Bounds from concavity in the Hubbard model with exchange on a chain with four-rings and six sites per cell at n = 1

Spin-½ electrons move on an infinite one-dimensional lattice with sites A, B, C, D, E and F in each cell. Each cell's bonds, with the far end's cell offset in brackets, are of two types:
  α: A–C, A–E, A–F, B–C, B–E, B–F
  β: A–D, D–B(1)
Coordination numbers are 4 for A and B, and 2 for C, D, E and F.

  H = Σ_bonds [−t T_ij + J S_i·S_j] + Σ_sites (U/2) q_i²,

with T_ij = Σ_σ (c†_iσ c_jσ + h.c.), q_i = n_i − 1 and S_i the spin at i. Here t = 1, J = 2 and U = 12. There is n = 1 electron per site, and e is the ground-state energy per site. What do energy bounds at other values of J prove about w = ⟨∂H/∂J⟩ per site, in any ground state at J = 2?

Bounds on e and w are rounded outwards (lower ones down, upper ones up). Gaps come from the printed numbers.

Here w = ⟨S_i·S_j on α bonds⟩ + (1/3)⟨S_i·S_j on β bonds⟩, averaged over equivalent terms. The ground state at J = 2 is a trial state at any other J, so e(J) ≤ e(2) + (J − 2)w. A lower bound at a larger J therefore limits w from below, and one at a smaller J from above.

Lower bounds come from Anderson's argument. In a symmetry-averaged state equivalent terms have equal means, so one cell of H has the same mean as any cluster operator h with the same total coefficient for each type of term. That mean is at least the lowest level of h over all particle numbers. The equivalent sites are A ~ B and C ~ E ~ F. The coefficients are optimized on the sites A0 C0 D0 E0, and then on A0 D0 A1 B1 C1 D1 E1 F1, there with T_ij and S_i·S_j allowed on further pairs, in 6 s a point. Sites are named by position, so B1 is site B of cell 1. Upper bounds are from matrix-product states of bond dimension up to 56. The gap between the two is given relative to the energy that the upper bound gains over uncorrelated sites, filled at random so as to minimize just the on-site terms. These have energy 0.

At J = 2, with sites numbered from 1 as listed, the coefficients on four sites round to
  h = −6(T_12 + T_14)/2 − 2 T_13 + 12(S_1·S_2 + S_1·S_4)/2 + 4 S_1·S_3 + 12 q_1² + 18(q_2² + q_4²)/2 + 6 q_3².
With 0, 1, 2, … electrons the lowest levels are about 36.00, 20.71, 6.60, −2.32, −8.894, −2.32, 6.60, 20.71, 36.00. The proved minimum gives e ≥ −8.8943/6 ≥ −1.4824.

At J = 4, the coefficients on four sites round to
  h = −6(T_12 + T_14)/2 − 2 T_13 + 24(S_1·S_2 + S_1·S_4)/2 + 8 S_1·S_3 + 12 q_1² + 18(q_2² + q_4²)/2 + 6 q_3².
The levels are about 36.00, 20.71, 2.84, −7.85, −15.265, −7.85, 2.84, 20.71, 36.00. The proved minimum gives e ≥ −15.2646/6 = −2.5441.

The table's other lower bounds, including all those on 8 sites, come from separate certificates that are not shown. Unless stated otherwise, what follows uses the better lower bound in each row.
J | lower bound, 4 sites | lower bound, 8 sites | upper bound | gap
0 | −0.4607 | −0.2628 | – | –
0.5 | −0.7105 | −0.4935 | – | –
1 | −0.9646 | −0.7263 | −0.7185 | 1.1%
1.5 | −1.2221 | −0.9606 | – | –
2 | −1.4824 | −1.1964 | −1.1836 | 1.1%
3 | −2.0098 | −1.6711 | – | –
4 | −2.5441 | −2.1492 | −2.1257 | 1.1%
6 | −3.6270 | −3.1126 | – | –
8 | −4.7223 | −4.0826 | – | –

The chords from J = 2 are:
  to 0: w ≤ (−1.1836 + 0.2628)/2 ≤ −0.460
  to 0.5: w ≤ (−1.1836 + 0.4935)/1.5 ≤ −0.460
  to 1: w ≤ (−1.1836 + 0.7263) ≤ −0.457
  to 1.5: w ≤ (−1.1836 + 0.9606)/0.5 ≤ −0.446
  to 3: w ≥ (−1.6711 + 1.1836) ≥ −0.488
  to 4: w ≥ (−2.1492 + 1.1836)/2 ≥ −0.483
  to 6: w ≥ (−3.1126 + 1.1836)/4 ≥ −0.483
  to 8: w ≥ (−4.0826 + 1.1836)/6 ≥ −0.484
So −0.483 ≤ w ≤ −0.460, from J = 6 and 0. The trial state has −0.467 (uncertified). With four sites the range is −0.590 to −0.361. The short chord to 3 is not the best, and over so small a step the gap 0.0128 amounts to 0.013 in w.

At J = 1 the best chords go to 3 and 0: w ≥ (−1.6711 + 0.7185)/2 ≥ −0.477 and w ≤ (−0.7185 + 0.2628) ≤ −0.455, against −0.462 in the trial state.
At J = 4 the best chords go to 8 and 1: w ≥ (−4.0826 + 2.1257)/4 ≥ −0.490 and w ≤ (−2.1257 + 0.7263)/3 ≤ −0.466, against −0.474 in the trial state.
These two ranges overlap, so they do not prove that w changes at all. Concavity also fills in the table: e(2.5) is at least the average of −1.1964 and −1.6711, so at least −1.4338, and at most −1.1836 + 0.5 × (−0.460) ≤ −1.4136.